A quantum Hall bilayer at total filling 2/5 of the lowest Landau level, with softened Coulomb repulsion

Spin-polarized electrons, half in each of two infinite planes, are confined to the lowest Landau level, at total filling ν = 2/5, with no tunnelling. Lengths are in magnetic lengths ℓ, and energies in e²/ℓ. The Coulomb law is softened over a length 0.8. The pair potential is v(r) = 1/√(r² + 0.64), with transform v̂(k) = 2π exp(−0.8k)/k. Between the layers it is v_o = v(√(r² + d²)), for separations d = 0.5, 1.5 and 4. We bound ε, the least interaction energy per particle less the uniform mean field, in this projected model.

Bounds are rounded outwards: lower ones and their terms down, and upper ones (the trial states' energies) up. Gaps and percentages come from the printed numbers.

A particle has on average aₘ ≥ 0 partners of relative angular momentum m in its own layer, and bₘ ≥ 0 in the other. The guiding centres Rⱼ have three nonnegative structure factors s = ⟨|Σⱼσⱼ exp(ik·Rⱼ)|²⟩/N, averaged over angles. In s₊, σ = 1 and the mean density's peak is removed; in s₋, σ = ±1 by layer; and in sₓ, σ flips the layer. With [f] = ∫s f exp(−x/2) dx, x = k² and Laguerre's Lₘ(x),

aₘ = 2/5 − 2(−1)ᵐ + ([Lₘ]₊ + [Lₘ]₋)/2, bₘ = 2/5 + ([Lₘ]₊ − [Lₘ]₋)/2, [Lₘ]ₓ = (−1)ᵐ(2 − bₘ).

The last relation holds because swapping a pair's labels is, by the statistics, swapping its positions. Likewise aₘ = 0 for even m. With U_± = (v̂ ± v̂_o)/(8π), ε = ε₀ + ([U₊]₊ + [U₋]₋)/2, where ε₀ = −½∫(U₊ + U₋) exp(−x/2) dx = −0.36566, rounded down. Since s ≥ 0, any W ≤ U has [W] ≤ [U], and any Y ≥ 0 has [Y] ≥ 0. A certificate is a W whose moment the constraints bound from below. Interval arithmetic proves each inequality for all x > 0.

d = 0.5.
W₊ = 0.1072L₀ + 0.02185L₁ = 0.12905 − 0.02185x ≤ U₊
W₋ = 0.0137L₀ + 0.00325L₁ = 0.01695 − 0.00325x ≤ U₋

x | 0.5 | 1 | 2 | 3.3 | 7 | 10 | 15
U₊ | 0.3823 | 0.2097 | 0.1036 | 0.0570 | 0.0192 | 0.0103 | 0.0046
W₊ | 0.1181 | 0.1072 | 0.0854 | 0.0569 | −0.0239 | −0.0895 | −0.1987
U₋ | 0.0194 | 0.0150 | 0.0105 | 0.0074 | 0.0036 | 0.0023 | 0.0012
W₋ | 0.0153 | 0.0137 | 0.0105 | 0.0062 | −0.0058 | −0.0156 | −0.0318

So [W₊]₊ + [W₋]₋ = 0.1916 − 0.2581ν + 0.0935b₀ + 0.0251a₁ + 0.0186b₁, and ε ≥ −0.36566 + 0.04418 = −0.32148.

d = 1.5.
W₊ = 0.106L₀ + 0.0305L₁ + 0.008L₂ + 0.002L₃ = 0.1465 − 0.0525x + 0.014x²/2 − 0.002x³/6 ≤ U₊
W₋ = 0.07L₀ + 0.0235L₁ + 0.007L₂ + 0.002L₃ = 0.1025 − 0.0435x + 0.013x²/2 − 0.002x³/6 ≤ U₋
Y = 0.001L₀ ≥ 0

x | 0.5 | 1.3 | 2 | 2.9 | 4 | 8.1 | 8.7 | 15
U₊ | 0.3071 | 0.1196 | 0.0730 | 0.0457 | 0.0294 | 0.0097 | 0.0086 | 0.0030
W₊ | 0.1220 | 0.0893 | 0.0668 | 0.0450 | 0.0272 | 0.0034 | 0.0001 | −0.1910
U₋ | 0.0945 | 0.0565 | 0.0411 | 0.0295 | 0.0211 | 0.0083 | 0.0074 | 0.0028
W₋ | 0.0823 | 0.0562 | 0.0388 | 0.0229 | 0.0112 | −0.0005 | −0.0035 | −0.2125
Y | 0.0010 | 0.0010 | 0.0010 | 0.0010 | 0.0010 | 0.0010 | 0.0010 | 0.0010

So [W₊]₊ + [W₋]₋ − [Y]ₓ = 0.264 − 0.293ν + 0.037b₀ + 0.054a₁ + 0.007b₁ + 0.001b₂ + 0.004a₃, and ε ≥ −0.36566 + 0.07340 = −0.29226.

d = 4.
W₊ = 0.1075L₀ + 0.0375L₁ + 0.012L₂ + 0.004L₃ = 0.161 − 0.0735x + 0.024x²/2 − 0.004x³/6 ≤ U₊
W₋ = 0.1065L₀ + 0.0375L₁ + 0.012L₂ + 0.004L₃ = 0.16 − 0.0735x + 0.024x²/2 − 0.004x³/6 ≤ U₋
Y = 0.001L₀ ≥ 0

x | 0.5 | 1 | 1.7 | 1.9 | 3.7 | 7.5 | 7.7 | 10
U₊ | 0.2206 | 0.1166 | 0.0685 | 0.0609 | 0.0279 | 0.0102 | 0.0098 | 0.0063
W₊ | 0.1272 | 0.0988 | 0.0675 | 0.0601 | 0.0196 | 0.0035 | 0.0022 | −0.0407
U₋ | 0.1810 | 0.1081 | 0.0666 | 0.0596 | 0.0278 | 0.0102 | 0.0098 | 0.0063
W₋ | 0.1262 | 0.0978 | 0.0665 | 0.0591 | 0.0186 | 0.0025 | 0.0012 | −0.0417
Y | 0.0010 | 0.0010 | 0.0010 | 0.0010 | 0.0010 | 0.0010 | 0.0010 | 0.0010

So [W₊]₊ + [W₋]₋ − [Y]ₓ = 0.308 − 0.322ν + 0.002b₀ + 0.075a₁ + 0.008a₃, and ε ≥ −0.36566 + 0.08960 = −0.27606.

Upper bounds come from Hartree–Fock states. In a coherent one every electron is in the layers' even superposition, and in a staggered one each layer has its own shifted copy of the pattern.

State | d = 0.5 | d = 1.5 | d = 4
coherent uniform occupation | −0.1406 | −0.1205 | −0.0963
coherent stripes | −0.2650 (period 4.3) | −0.2346 (period 4.4) | −0.1896 (period 4.4)
coherent triangular Wigner crystal | −0.2810 | −0.2483 | −0.2002
coherent triangular crystal of 2-particle bubbles | −0.2673 | −0.2380 | −0.1928
staggered stripes | −0.2639 (period 8.4) | −0.2342 (period 6.8) | −0.2200 (period 5.3)
staggered triangular Wigner crystal | −0.2701 | −0.2593 | −0.2523
staggered square Wigner crystal | −0.2805 | −0.2635 | −0.2508

Optimized lower bounds follow, first from the pair constraints up to a given m, and last with one group of them left out.

Constraints | d = 0.5 | d = 1.5 | d = 4 | Time
s ≥ 0 alone | −0.3657 | −0.3657 | −0.3657 | –
m ≤ 1 | −0.3215 | −0.3019 | −0.2944 | 0.08 s
m ≤ 3 | −0.3170 | −0.2895 | −0.2731 | 0.1 s
m ≤ 5 | −0.3170 | −0.2883 | −0.2678 | 0.2 s
m ≤ 7 | −0.3169 | −0.2882 | −0.2669 | 0.3 s
m ≤ 11 | −0.3165 | −0.2879 | −0.2669 | 0.4 s
m ≤ 15 | −0.3163 | −0.2876 | −0.2668 | 0.6 s
m ≤ 19 | −0.3163 | −0.2875 | −0.2667 | 0.9 s
m ≤ 19 without the statistics' zeros | −0.3164 | −0.2875 | −0.2668 | –
m ≤ 18 without aₘ ≥ 0 | −0.3344 | −0.3241 | −0.3215 | –
m ≤ 19 without bₘ ≥ 0 | −0.3489 | −0.2978 | −0.2674 | –
m ≤ 19 without sₓ ≥ 0 | −0.3163 | −0.2875 | −0.2667 | –

With gaps relative to the best trial energy:
At d = 0.5, −0.3163 ≤ ε ≤ −0.2810 (13%).
At d = 1.5, −0.2875 ≤ ε ≤ −0.2635 (9.1%).
At d = 4, −0.2667 ≤ ε ≤ −0.2523 (5.7%).

The first amplitudes at the relaxations' optima are uncertified, and 0 means under 0.0005.

m | 0 | 1 | 2 | 3 | 4 | 5 | 6 | 7
pseudopotential Vₘ in a layer | 0.594 | 0.402 | 0.317 | 0.269 | 0.237 | 0.214 | 0.197 | 0.183
d = 0.5, Vₘ across | 0.559 | 0.391 | 0.312 | 0.266 | 0.235 | 0.213 | 0.196 | 0.183
d = 0.5, aₘ | 0 | 0 | 0 | 0 | 0 | 1.93 | 0 | 0
d = 0.5, bₘ | 0 | 0 | 0 | 0.86 | 3.38 | 0 | 0 | 0
d = 1.5, Vₘ across | 0.419 | 0.332 | 0.280 | 0.246 | 0.221 | 0.203 | 0.188 | 0.176
d = 1.5, aₘ | 0 | 0 | 0 | 0 | 0 | 0.002 | 0 | 3.47
d = 1.5, bₘ | 0 | 0 | 0 | 1.98 | 2.06 | 0 | 0 | 0
d = 4, Vₘ across | 0.223 | 0.205 | 0.191 | 0.179 | 0.169 | 0.160 | 0.153 | 0.146
d = 4, aₘ | 0 | 0 | 0 | 0 | 0 | 0 | 0 | 0.98
d = 4, bₘ | 0 | 0 | 0.53 | 2.73 | 0 | 0 | 0 | 0